Four strictly correlated electrons in a dot of 11 squares

In the continuous plane, the density ρ is constant on unit squares, listed with their lowest corners: A (1,0) 0.2, B (0,1) 0.15, C (1,1) 0.2, D (2,1) 0.4, E (3,1) 0.55, F (0,2) 0.15, G (1,2) 0.25, H (2,2) 0.55, J (3,2) 0.95, K (1,3) 0.2, L (2,3) 0.4. Pairs at distance d repel with w = 1/d. V is the least mean repulsion of any plan, a joint distribution of the 4 positions with density ρ.

Bounds on V are rounded outwards (lower ones down, upper ones up). Gaps come from the printed numbers.

With ∫rρ = (10.05, 8.9) and ∫r²ρ ≈ 51.67, the mean d² of a pair is at most (2/3)(51.67 − 180.21/4) ≈ 4.41, which would need a fixed centre of mass. As w is falling and convex in d², V ≥ 2.857.

A plan on cell centres becomes a continuous one, with the same distances, when all particles slide together across their cells. This one gives V ≤ 3.736:
probability | cells | d² | repulsion, rounded
0.1 | AEHJ | 5, 5, 8, 2, 1, 1 | 0.4472 + 0.4472 + 0.3536 + 0.7071 + 1.0000 + 1.0000 = 3.9551
0.05 | AEHK | 5, 5, 9, 2, 8, 2 | 0.4472 + 0.4472 + 0.3333 + 0.7071 + 0.3536 + 0.7071 = 2.9955
0.05 | AHJK | 5, 8, 9, 1, 2, 5 | 0.4472 + 0.3536 + 0.3333 + 1.0000 + 0.7071 + 0.4472 = 3.2884
0.15 | BDJL | 4, 10, 8, 2, 4, 2 | 0.5000 + 0.3162 + 0.3536 + 0.7071 + 0.5000 + 0.7071 = 3.0840
0.15 | CEHJ | 4, 2, 5, 2, 1, 1 | 0.5000 + 0.7071 + 0.4472 + 0.7071 + 1.0000 + 1.0000 = 4.3614
0.05 | CEJK | 4, 5, 4, 1, 8, 5 | 0.5000 + 0.4472 + 0.5000 + 1.0000 + 0.3536 + 0.4472 = 3.2480
0.25 | DGJL | 2, 2, 4, 4, 2, 2 | 0.7071 + 0.7071 + 0.5000 + 0.5000 + 0.7071 + 0.7071 = 3.8284
0.15 | EFHJ | 10, 2, 1, 4, 9, 1 | 0.3162 + 0.7071 + 1.0000 + 0.5000 + 0.3333 + 1.0000 = 3.8566
0.05 | EHJK | 2, 1, 8, 1, 2, 5 | 0.7071 + 1.0000 + 0.3536 + 1.0000 + 0.7071 + 0.4472 = 4.2150

For a lower bound, take any plan and round each coordinate up or down at random, independently and without bias, to a mesh of spacing h. That adds a variance of h²/6 on average, so if w″ ≤ κ the repulsion rises by at most κh²/6 for each pair and axis, or 2κh² in all. Lowering 1/d to (3c² − d²)/(2c³) for d < c makes κ = 2/c³. Whatever the plan, each cell's weight goes equally to its corners, giving node occupations m. So for any potential u on the nodes, the rounded plan costs at least the mesh bound, Σmu + min(repulsion − Σu), minimized over all their configurations. For h = 1 and c = 2, with an optimal u rounded:
y = 0, x = 1, 2: m = 0.05, 0.05; u = 0.037, 0.187
y = 1, x = 0, 1, 2, 3, 4: m = 0.0375, 0.1375, 0.2, 0.2375, 0.1375; u = 0, 0.301, 0.614, 0.654, 0.418
y = 2, x = 0, 1, 2, 3, 4: m = 0.075, 0.1875, 0.35, 0.6125, 0.375; u = 0.094, 0.5, 0.871, 0.942, 0.654
y = 3, x = 0, 1, 2, 3, 4: m = 0.0375, 0.15, 0.35, 0.475, 0.2375; u = 0.051, 0.385, 0.75, 0.807, 0.555
y = 4, x = 1, 2, 3: m = 0.05, 0.15, 0.1; u = 0.156, 0.348, 0.371
Rounded down, Σmu is 2.5504 and the minimum is 0.3216, with particles at (3, 2), (3, 2), (3, 2) and (0, 3).

Finer meshes, with upper bounds from sliding plans across cells of side h (the best of which stands for V in gap/V), give
h | nodes | c | mesh bound | 2κh², rounded up | V ≥ | V ≤ | gap/V | time
1 | 20 | 2 | 2.872 | 0.500 | 2.372 | 3.736 | 40% | 0.03 s
1/2 | 61 | 1.6 | 3.181 | 0.245 | 2.936 | 3.456 | 15% | 0.6 s
1/3 | 124 | 1.5 | 3.247 | 0.132 | 3.115 | 3.406 | 8.5% | 6 s

Averages over the finest plan (uncertified):
one electron in | the others' centre | nearest neighbour
A, around (1.5, 0.5) | (2.8, 2.6) | 2.1
B, around (0.5, 1.5) | (3.0, 2.4) | 2.1
C, around (1.5, 1.5) | (3.0, 2.5) | 1.7
D, around (2.5, 1.5) | (2.4, 2.5) | 1.4
E, around (3.5, 1.5) | (2.3, 2.5) | 1.3
F, around (0.5, 2.5) | (3.0, 2.1) | 2.0
G, around (1.5, 2.5) | (2.9, 2.1) | 1.6
H, around (2.5, 2.5) | (2.5, 2.1) | 1.2
J, around (3.5, 2.5) | (2.2, 2.1) | 1.2
K, around (1.5, 3.5) | (2.9, 2.0) | 1.8
L, around (2.5, 3.5) | (2.6, 1.8) | 1.5